Bounds on the magnetization curve of the spin-1/2 Heisenberg antiferromagnet on the maple-leaf lattice, J = (1, 1/2, 1)

Spins 1/2 sit on the infinite maple-leaf lattice (3⁴.6). Its 2D cell has six sites (A1 to A6), and A4(0,−1) is A4 shifted by (0,−1) cells. Each cell's 15 bonds form three symmetry classes:
class 1, J₁ = 1: A1–A2, A1–A5, A2–A5, A3–A4, A3–A6, A4–A6 (making triangles)
class 2, J₂ = 1/2: A1–A4(0,−1), A2–A6, A3–A5(−1,0) (making dimers)
class 3, J₃ = 1: A1–A3(1,0), A1–A6(0,−1), A2–A3, A2–A4(0,−1), A4–A5(−1,0), A5–A6 (making hexagons)
H = Σ J Sᵢ·Sⱼ − h Σ Sᶻᵢ counts each bond once, with ħ = 1. Bound the ground-state energy per site e at every h ≥ 0, and the field h* at which all spins become polarized.

Decimal bounds and ranges are rounded outwards (lower ends down, upper ends up), the cone's coefficient of sin²θ up and its highest h down. Gaps and the trial energy's size come from the rounded bounds.

Let c₁, c₂, c₃ be the mean of ⟨S·S⟩ over each class, and m that of ⟨Sᶻ⟩. Then e = c₁ + (1/4)c₂ + c₃ − hm. A piece with total spin T has Tᶻ ≤ T, so any rising line under its levels, plotted against T, is an operator inequality in Tᶻ. Averaged over the piece's symmetry copies, it holds for these means in any state. S₁, S₂, … are a piece's spins as listed, and a sum of spins shares its letter with its quantum number.

The bond A1–A2 has levels −3/4, 1/4 at T = 0, 1, so c₁ ≥ max[−3/4, 2m − 3/4].
The bond A1–A4(0,−1) likewise gives c₂ ≥ max[−3/4, 2m − 3/4].
The bond A1–A3(1,0) likewise gives c₃ ≥ max[−3/4, 2m − 3/4].
(a) On the triangle {A1, A5, A3(1,0)}, T = S₁+S₂+S₃ gives S₁·S₂ + S₁·S₃ + S₂·S₃ = (1/2)T(T+1) − 9/8. Its lowest level for each T is −3/4, 3/4 at T = 1/2, 3/2, and Tᶻ averages to 3m. So
  c₁ + c₂ + c₃ ≥ max[−3/4, (9/2)m − 3/2].
(b) The triangle {A1, A2, A5} has the levels of (a), and Tᶻ averages to 3m. So
  3c₁ ≥ max[−3/4, (9/2)m − 3/2].
(c) On the 5-site piece {A1, A6(0,−1), A5, A2, A3(1,0)}, K = S₄+S₅, L = S₃+K, M = S₂+L and T = S₁+M give 3S₁·M + S₃·K = (3/2)T(T+1) − (3/2)M(M+1) + (1/2)L(L+1) − (1/2)K(K+1) − 3/2. Its lowest level for each T is −4, −4, 7/2 at T = 1/2, 3/2, 5/2, and Tᶻ averages to 5m. So
  7c₁ + c₂ + 6c₃ ≥ max[−4, (75/2)m − 61/4].

Minimizing e under these, with c₁ ≤ 1/4, c₂ ≤ 1/4, c₃ ≤ 1/4 and |m| ≤ 1/2, gives a broken line:
h | optimal c₁, c₂, c₃ | optimal m | e ≥
0 to 1/4 | 1/12, −1/12, −3/4 | 0 | −11/16
1/4 to 13/16 | −7/36, −5/36, −5/12 | 1/6 | −31/48 − (1/6)h
13/16 to 15/4 | −43/188, −13/188, −73/188 | 17/94 | −477/752 − (17/94)h
above 15/4 | 1/4, 1/4, 1/4 | 1/2 | 9/16 − (1/2)h
As e is concave in h, and its slope is at least −1/2, only the corners need proof, each by a positive combination of the inequalities:
  h = 0: e = (1/8)c₃ + (1/8)(c₁ + c₂ + c₃) + (1/8)(7c₁ + c₂ + 6c₃) ≥ −3/32 − 3/32 − 1/2 = −11/16
  h = 1/4: e = (1/8)(c₃ − 2m) + (1/8)(c₁ + c₂ + c₃) + (1/8)(7c₁ + c₂ + 6c₃) ≥ −3/32 − 3/32 − 1/2 = −11/16
  h = 13/16: e = (1/8)(c₃ − 2m) + (1/16)(2c₁ + 2c₂ + 2c₃ − 9m) + (1/8)(7c₁ + c₂ + 6c₃) ≥ −3/32 − 3/16 − 1/2 = −25/32
  h = 15/4: e = (3/4)(c₃ − 2m) + (1/8)(2c₁ + 2c₂ + 2c₃ − 9m) + (3/8)(2c₁ − 3m) ≥ −9/16 − 3/8 − 3/8 = −21/16

Trial states give upper bounds. In the cone state the spins have azimuth 0° at A1, 120° at A2, 285° at A3, 165° at A4, 240° at A5, 45° at A6, advancing by 240° and 240° per cell along the axes, and one polar angle θ. So e ≤ −0.3503 sin²θ + (9/16) cos²θ − (1/2)h cos θ, which is least at cos θ ≈ 0.2739 h, up to 1.
State 1 has all spins up: c₁ = 1/4, c₂ = 1/4, c₃ = 1/4 and m = 1/2, so e ≤ 9/16 − (1/2)h.

The pieces are added one at a time below. Gaps are relative to 0.350, the size of the trial energy at h = 0. The last column is what the inequalities allow once e is at most the trial energy, before that is rounded.
h | e ≥ from bonds | with (a) | with (b) | with (c) | e ≤ | gap | m over its saturated value
0 | −1.688 | −0.938 | −0.938 | −0.688 | −0.350 (cone) | 97% | ≤ 0.52
1 | −1.688 | −1.063 | −0.938 | −0.816 | −0.418 (cone) | 114% | ≤ 0.65
2 | −1.688 | −1.188 | −1.021 | −0.997 | −0.624 (cone) | 107% | ≤ 0.79
3 | −1.688 | −1.313 | −1.188 | −1.177 | −0.966 (cone) | 60% | 0.20 to 0.93

Above h = 15/4 the lower bound equals the polarized state's energy, so h* ≤ 15/4. The cone is lower than that state up to h = 3.651. So 3.651 ≤ h* ≤ 3.750.